Is there a gap in a qubit chain with the move 000 ↔ 110?

Each site of an infinite chain has the states |0⟩, |1⟩, and H = Σhᵢ, where hᵢ acts on 3 consecutive sites as 2P₁ + P₂, with orthogonal projectors on
P₁: 2|000⟩ − |110⟩
P₂: |001⟩
Bound Δ, the infimum of the positive spectrum over all finite defects and domain walls between zero-energy states.

All bounds are rounded outwards (lower ones down, upper ones up). The percentage width comes from the printed bounds, as does the percentage after “at least”, which is rounded down.

Up to period 3, the repeating patterns on which no term acts are 1 and 01.

Upper bounds. H maps a finite defect in such patterns only to other shapes and positions of it, and any positive level among these is at least Δ. A search of hundreds of defects for low levels gave these examples:
- …1010 00100 111… and …0101 110100 111… form a closed class, which stays in place. On it 5H = [[18,−4], [−4,7]]. Here the lowest level is (25 − √185)/10 ≤ 1.140.
- …1010 0 111… cannot move. On it H = 1.
- …1010 00 111… and …0101 110 111… form a closed class, which stays in place. On it 5H = [[13,−4], [−4,2]]. Here the lowest level is (15 − √185)/10 ≤ 0.139853.

On 4 sites, h₁+h₂ splits the strings on which it acts into connected classes:
0000 0110 1100: [[16,−4,−4], [−4,2,0], [−4,0,2]]/5, eigenvalues 0, 2/5, 18/5
0001 1101: [[13,−4], [−4,2]]/5, characteristic polynomial 5x² − 15x + 2, eigenvalues (15 − √185)/10, (15 + √185)/10
0010 (and 2 more with this spectrum): 1
1000 1110: [[8,−4], [−4,2]]/5, eigenvalues 0, 2

On 5 sites, h₁+h₂+h₃ has these classes:
00000 00110 01100 11000 11110: [[24,−4,−4,−4,0], [−4,7,0,0,0], [−4,0,2,0,0], [−4,0,0,10,−4], [0,0,0,−4,2]]/5, characteristic polynomial 625x⁵ − 5625x⁴ + 14550x³ − 12620x² + 2584x − 64, eigenvalues 0.0286, 0.249, 1.24, 2.19, …
00001 01101 11001: [[21,−4,−4], [−4,2,0], [−4,0,7]]/5, characteristic polynomial 25x³ − 150x² + 171x − 30, eigenvalues 0.214, 1.23, 4.56
00010 11010 (and 2 more with this spectrum): [[13,−4], [−4,2]]/5, characteristic polynomial 5x² − 15x + 2, eigenvalues (15 − √185)/10, (15 + √185)/10
00100 (and 5 more with this spectrum): 1
01000 01110: [[8,−4], [−4,2]]/5, eigenvalues 0, 2
10000 10110 11100: [[16,−4,−4], [−4,2,0], [−4,0,2]]/5, eigenvalues 0, 2/5, 18/5

Lower bounds. Let εₘ be the least nonzero level of m consecutive terms with open ends. Terms more than 2 apart commute, so their products are ≥ 0, and ‖h‖ ≤ 2. Squaring the block and adding its translates, as Knabe did, then gives Δ ≥ (mεₘ − 2² × 2)/(m − 2), which no length below makes positive. More flexibly, a semidefinite program makes Σᵢⱼhᵢhⱼ/(m − |i − j|) − γΣhᵢ/m + Y⊗1 − 1⊗Y ≥ 0 on the block, where Y acts on the excited states of m − 1 terms, within each class of strings that they connect. Over all translates Y cancels and only distant products are missing, so H² ≥ γH and Δ ≥ γ.
m | largest matrix | εₘ ≥ | in the class of | unknowns in Y | γ | seconds
3 | 5 | 0.0286 | 00000 | 10 | fails (≈ −2.1) | 0.02
4 | 8 | 0.0286 | 100000 | 40 | 0.00597 | 0.07
5 | 13 | 0.0286 | 0100000 | 119 | 0.139852 | 0.2
6 | 21 | 0.0286 | 10100000 | – | not run | 0.03
7 | 34 | 0.0286 | 010100000 | – | not run | 0.05
8 | 55 | 0.0286 | 1010100000 | – | not run | 0.1
9 | 89 | 0.0286 | 01010100000 | – | not run | 0.2

What mattered at m = 5. Each version of that inequality is limited by a worst block state (uncertified), whose products at distance 0, 1, … add up to about the best γ, in units of its energy. With Y = 0 it has ≈0, ≈0, 52, ≈0, 48% of its energy on successive terms, whereas Y forces equal shares.
version | % of its energy in the leading parts of h | products by distance | γ
Y = 0 | P₁: 91, P₂: 9 | 1.906, −0.0003, −3.103, ≈0, ≈0 | none
no products beyond distance 2 | P₂: 51, P₁: 49 | 1.485, −1.181, −0.429 | none
full | P₂: 68, P₁: 32 | 1.316, −1.176, ≈0, ≈0, ≈0 | 0.139852

So 0.139852 ≤ Δ ≤ 0.139853, a width of under 0.001% of the upper bound. The level ε₉ ≤ 0.0287, with ≈0, ≈0, ≈0, ≈0, ≈0, ≈0, 51, <1, 49% of its energy on successive terms, lies at least 79% below Δ: the ends put it inside the bulk gap.